Bounds on the width of the lowest band of a planar rotor in the potential −6 cos φ + 8 cos 4φ

A planar rotor has H = (n − g)² + V in units of its rotational constant, with V = −6 cos φ + 8 cos 4φ and n = −i d/dφ on functions of period 2π. A flux of g quanta threads its ring. Bound the width of the lowest band, Δ, which is the ground energy at g = ½ minus that at g = 0.

Bounds, including derived ones, are rounded outwards (lower ones down, upper ones up). The relative width of Δ's interval comes from the printed numbers.

Gauging g away makes ψ periodic at g = 0 and antiperiodic at g = ½. Let E₀ be the lowest periodic level, and E₊ and E₋ the lowest even and odd antiperiodic ones, so that Δ = min(E₊, E₋) − E₀. In z = cos φ, V = 64z⁴ − 64z² − 6z + 8. Each of these states has the sign of a known function G, so μₜ = ∫zᵗ Gψ dφ are moments of a positive measure (Handy and Bessis). Write (H − E)Gh = GR, with primes for d/dz. Then ∫GRψ = 0 for h = zᵗ is their recursion, and their Hankel minors are nonnegative.
For E₀, with G = 1 and μ₀ = 1:
  R = (z² − 1)h″ + zh′ + (64z⁴ − 64z² − 6z + 8 − E)h
  64μₜ₊₄ − 64μₜ₊₂ − 6μₜ₊₁ + [(t² + 8) − E]μₜ − t(t − 1)μₜ₋₂ = 0
  μ₄ = (−8 + E + 6μ₁ + 64μ₂)/64
  μ₅ = (−9μ₁ + Eμ₁ + 6μ₂ + 64μ₃)/64
  μ₆ = (−6 + E + 6μ₁ + 52μ₂ + Eμ₂ + 6μ₃)/64
  μ₂μ₄ − μ₃² = (−8μ₂ + Eμ₂ + 6μ₁μ₂ + 64μ₂² − 64μ₃²)/64 ≥ 0
For E₊, with G = cos(φ/2) and μ₀ = 1:
  R = (z² − 1)h″ + (2z − 1)h′ + (64z⁴ − 64z² − 6z + 8.25 − E)h
  64μₜ₊₄ − 64μₜ₊₂ − 6μₜ₊₁ + [0.25(4t² + 4t + 33) − E]μₜ − tμₜ₋₁ − t(t − 1)μₜ₋₂ = 0
  μ₄ = (−33 + 4E + 24μ₁ + 256μ₂)/256
  μ₅ = (4 − 41μ₁ + 4Eμ₁ + 24μ₂ + 256μ₃)/256
  μ₆ = (−25 + 4E + 32μ₁ + 199μ₂ + 4Eμ₂ + 24μ₃)/256
  μ₂μ₄ − μ₃² = (−33μ₂ + 4Eμ₂ + 24μ₁μ₂ + 256μ₂² − 256μ₃²)/256 ≥ 0
For E₋, with G = sin(φ/2) and μ₀ = 1:
  R = (z² − 1)h″ + (2z + 1)h′ + (64z⁴ − 64z² − 6z + 8.25 − E)h
  64μₜ₊₄ − 64μₜ₊₂ − 6μₜ₊₁ + [0.25(4t² + 4t + 33) − E]μₜ + tμₜ₋₁ − t(t − 1)μₜ₋₂ = 0
  μ₄ = (−33 + 4E + 24μ₁ + 256μ₂)/256
  μ₅ = (−4 − 41μ₁ + 4Eμ₁ + 24μ₂ + 256μ₃)/256
  μ₆ = (−25 + 4E + 16μ₁ + 199μ₂ + 4Eμ₂ + 24μ₃)/256
  μ₂μ₄ − μ₃² = (−33μ₂ + 4Eμ₂ + 24μ₁μ₂ + 256μ₂² − 256μ₃²)/256 ≥ 0

An h with R > 0 contradicts this, and so excludes E. For G = 1 and E = −5.6,
  h = −z⁸ + 2.1z⁶ + 0.56z⁵ − z⁴ − 0.4z³ − 0.15z² − 0.3z − 0.0162
  h′ = −8z⁷ + 12.6z⁵ + 2.8z⁴ − 4z³ − 1.2z² − 0.3z − 0.3
  h″ = −56z⁶ + 63z⁴ + 11.2z³ − 12z² − 2.4z − 0.3
  R = −64z¹² + 198.4z¹⁰ + 41.84z⁹ − 276z⁸ − 74.04z⁷ + 211.2z⁶ + 34.016z⁵ − 81.6368z⁴ − 0.14z³ + 12.1968z² − 1.8828z + 0.07968
R is positive for −1 < z < 1, with minimum 0.0011 at z ≈ 0.581. Here h changes sign at z ≈ −0.0553. Kept only where h < 0, so that hR < 0, the test function is a trial state of energy below E, so E₀ < −5.6.
For G = cos(φ/2) and E = −6,
  h = z⁸ − 2z⁶ − 0.4z⁵ + 0.7z⁴ + 0.2z³ + 0.41z² + 0.191z + 0.096
  h′ = 8z⁷ − 12z⁵ − 2z⁴ + 2.8z³ + 0.6z² + 0.82z + 0.191
  h″ = 56z⁶ − 60z⁴ − 8z³ + 8.4z² + 1.2z + 0.82
  R = 64z¹² − 192z¹⁰ − 31.6z⁹ + 259.05z⁸ + 42.4z⁷ − 184.66z⁶ − 10.476z⁵ + 64.679z⁴ − 4.234z³ − 7.9875z² + 0.50775z + 0.357
R is positive for −1 < z < 1, with minimum 0.0012 at z ≈ 0.972. As h > 0 too, the local energy E + R/h exceeds E, and E₊ > −6 (Barta).
The table has the best bounds found as more moments are used, each with an exactly checked h. Diagonalization guides the search for E.

moments up to | E₀ | E₊ | E₋ | Δ | seconds
z⁴ | [−12.4, 14.1] | [−12.2, 14.4] | [−12.1, 14.4] | ≤ 26.8 | 0.1
z⁶ | [−11.9, 4.0] | [−11.9, 3.4] | [−8.2, 7.9] | ≤ 15.3 | 0.1
z⁸ | [−7.5, 3.1] | [−7.3, −4.0] | [−7.3, 4.4] | ≤ 3.5 | 0.1
z¹⁰ | [−7.2, −4.3] | [−6.9, −4.6] | [−5.6, −4.3] | ≤ 2.6 | 0.1
z¹² | [−6.02, −5.66] | [−5.96, −5.75] | [−5.24, −4.50] | ≤ 0.27 | 0.2
z¹⁶ | [−5.868, −5.852] | [−5.8633, −5.8572] | [−4.878, −4.850] | ≤ 0.0108 | 0.3
z²⁰ | [−5.86032, −5.85996] | [−5.86017, −5.86006] | [−4.86571, −4.86519] | ≤ 0.00026 | 0.4
z²⁴ | [−5.8601444, −5.8601394] | [−5.8601179, −5.8601165] | [−4.8654297, −4.8654235] | [0.0000215, 0.0000279] | 0.6
z²⁸ | [−5.860141940, −5.860141894] | [−5.860117172, −5.860117160] | [−4.865426855, −4.865426805] | [0.000024722, 0.000024780] | 0.9
z³² | [−5.8601419168, −5.8601419164] | [−5.8601171661, −5.8601171658] | [−4.8654268289, −4.8654268285] | [0.0000247503, 0.0000247510] | 1

The last interval for Δ has a width of 2.8×10⁻⁵ times its midpoint. At g = ½ the ground state is even about φ = 0 in this gauge, and the first excitation energy lies in [0.9946903369, 0.9946903376].

The same method gives Δ as the moment of inertia is scaled, with V and the unit of energy kept. The factors 2 and 3 were not tried, as diagonalization gives too small a Δ there.

factor | Δ
0.5 | [0.00217859, 0.00217933]
1 | [0.0000247503, 0.0000247510]